Local energies for the Ising model in a tilted field on a square

The bonds ⟨ij⟩ are 1–2, 1–4, 2–3, 3–4. With Pauli matrices, H = Σ J ZᵢZⱼ − Σ h Xᵢ − Σ b Zᵢ. Enclose the lowest eigenvalue E₀ for
  (a) J = −3; h = 1; b = 1
  (b) J = −2; h = 4; b = 1
  (c) J = −1; h = 4; b = 1

Bounds are rounded outwards (lower ones down, upper ones up). Percentages come from the rounded numbers as printed.

(a) No off-diagonal element is positive, so by Perron–Frobenius some ground state is nonnegative and has every symmetry. Up to the site permutations (1 2 3 4) and (1 3), the amplitudes (with their weights) are ψ₁ on ↑↑↑↑ (1), ψ₂ on ↓↑↑↑ (4), ψ₃ on ↓↓↑↑ (4), ψ₄ on ↓↑↓↑ (2), ψ₅ on ↓↓↓↑ (4), ψ₆ on ↓↓↓↓ (1). The weight w counts the configurations that share an amplitude. H is symmetric for the squared norm Σ wψ², and ⟨H⟩ = Σ wψ(Hψ)/Σ wψ². On the amplitudes, H acts as
  (Hψ)₁ = −16ψ₁ − 4ψ₂
  (Hψ)₂ = −ψ₁ − 2ψ₂ − 2ψ₃ − ψ₄
  (Hψ)₃ = −2ψ₂ − 2ψ₅
  (Hψ)₄ = −2ψ₂ + 12ψ₄ − 2ψ₅
  (Hψ)₅ = −2ψ₃ − ψ₄ + 2ψ₅ − ψ₆
  (Hψ)₆ = −4ψ₅ − 8ψ₆
The row sums are −20, −6, −4, 8, −2, −12, so E₀ ≥ −20 (Gershgorin).

For any positive ψ, the lowest level is a weighted average of the entry-by-entry ratios Hψ/ψ, as the overlap of ψ with that nonnegative ground state shows. So the least ratio is a lower bound (Barta), while ⟨H⟩ is an upper bound. ψ = (6, 1, 1, 1, 1, 1) gives Hψ = (−100, −11, −4, 8, −2, −12), with ratios of about −16.67, −11, −4, 8, −2, −12. The least gives E₀ ≥ −50/3 ≥ −16.6667, and ⟨H⟩ = (−600 − 44 − 16 + 16 − 8 − 12)/(36 + 4 + 4 + 2 + 4 + 1) = −664/51 ≤ −13.0196.

ψ = (11, 1, 1, 1, 1, 1) gives Hψ = (−180, −16, −4, 8, −2, −12), with ratios of about −16.36, −16, −4, 8, −2, −12. The least gives E₀ ≥ −180/11 ≥ −16.3637, and ⟨H⟩ = (−1980 − 64 − 16 + 16 − 8 − 12)/(121 + 4 + 4 + 2 + 4 + 1) = −258/17 ≤ −15.1764.

ψ = (82, 6, 1, 1, 1, 1) gives Hψ = (−1336, −97, −14, −2, −2, −12), with ratios of about −16.29, −16.17, −14, −2, −2, −12. The least gives E₀ ≥ −668/41 ≥ −16.2927, and ⟨H⟩ = (−109552 − 2328 − 56 − 4 − 8 − 12)/(6724 + 144 + 4 + 2 + 4 + 1) ≤ −16.2756.

Hence −16.2927 ≤ E₀ ≤ −16.2756, a gap of 6.2% of the trial energy's depth below the best unsymmetrized configuration (at −16). Numerically (uncertified) E₀ ≈ −16.2864, so the upper bound has 63% of the slack.

(b) Now
  (Hψ)₁ = −12ψ₁ − 16ψ₂
  (Hψ)₂ = −4ψ₁ − 2ψ₂ − 8ψ₃ − 4ψ₄
  (Hψ)₃ = −8ψ₂ − 8ψ₅
  (Hψ)₄ = −8ψ₂ + 8ψ₄ − 8ψ₅
  (Hψ)₅ = −8ψ₃ − 4ψ₄ + 2ψ₅ − 4ψ₆
  (Hψ)₆ = −16ψ₅ − 4ψ₆
The row sums are −28, −18, −16, −8, −14, −20, so E₀ ≥ −28.

ψ = (6, 3, 2, 2, 2, 2) gives Hψ = (−120, −54, −40, −24, −28, −40), with ratios −20, −18, −20, −12, −14, −20. The least gives E₀ ≥ −20, and ⟨H⟩ = (−720 − 648 − 320 − 96 − 224 − 80)/(36 + 36 + 16 + 8 + 16 + 4) = −18.

ψ = (14, 6, 4, 3, 3, 4) gives Hψ = (−264, −112, −72, −48, −54, −64), with ratios of about −18.86, −18.67, −18, −16, −18, −16. The least gives E₀ ≥ −132/7 ≥ −18.8572, and ⟨H⟩ = (−3696 − 2688 − 1152 − 288 − 648 − 256)/(196 + 144 + 64 + 18 + 36 + 16) = −4364/237 ≤ −18.4135.

ψ = (88, 36, 22, 16, 15, 17) gives Hψ = (−1632, −664, −408, −280, −278, −308), with ratios of about −18.55, −18.44, −18.55, −17.5, −18.53, −18.12. The least gives E₀ ≥ −204/11 ≥ −18.5455, and ⟨H⟩ = (−143616 − 95616 − 35904 − 8960 − 16680 − 5236)/(7744 + 5184 + 1936 + 512 + 900 + 289) ≤ −18.4734.

Hence −18.5455 ≤ E₀ ≤ −18.4734, a gap of 1.1% of the trial energy's depth below the best unsymmetrized configuration (at −12). Numerically E₀ ≈ −18.4752, so the lower bound has 98% of the slack.

(c) Now
  (Hψ)₁ = −8ψ₁ − 16ψ₂
  (Hψ)₂ = −4ψ₁ − 2ψ₂ − 8ψ₃ − 4ψ₄
  (Hψ)₃ = −8ψ₂ − 8ψ₅
  (Hψ)₄ = −8ψ₂ + 4ψ₄ − 8ψ₅
  (Hψ)₅ = −8ψ₃ − 4ψ₄ + 2ψ₅ − 4ψ₆
  (Hψ)₆ = −16ψ₅
The row sums are −24, −18, −16, −12, −14, −16, so E₀ ≥ −24.

ψ = (6, 4, 3, 3, 3, 3) gives Hψ = (−112, −68, −56, −44, −42, −48), with ratios of about −18.67, −17, −18.67, −14.67, −14, −16. The least gives E₀ ≥ −56/3 ≥ −18.6667, and ⟨H⟩ = (−672 − 1088 − 672 − 264 − 504 − 144)/(36 + 64 + 36 + 18 + 36 + 9) = −3344/199 ≤ −16.8040.

ψ = (19, 11, 8, 7, 6, 6) gives Hψ = (−328, −190, −136, −108, −104, −96), with ratios of about −17.26, −17.27, −17, −15.43, −17.33, −16. The least gives E₀ ≥ −52/3 ≥ −17.3334, and ⟨H⟩ = (−6232 − 8360 − 4352 − 1512 − 2496 − 576)/(361 + 484 + 256 + 98 + 144 + 36) ≤ −17.0616.

ψ = (56, 32, 23, 19, 17, 16) gives Hψ = (−960, −548, −392, −316, −290, −272), with ratios of about −17.14, −17.125, −17.04, −16.63, −17.06, −17. The least gives E₀ ≥ −120/7 ≥ −17.1429, and ⟨H⟩ = (−53760 − 70144 − 36064 − 12008 − 19720 − 4352)/(3136 + 4096 + 2116 + 722 + 1156 + 256) ≤ −17.0743.

Hence −17.1429 ≤ E₀ ≤ −17.0743, a gap of 0.76% of the trial energy's depth below the best unsymmetrized configuration (at −8). Numerically E₀ ≈ −17.0753, so the lower bound has 99% of the slack.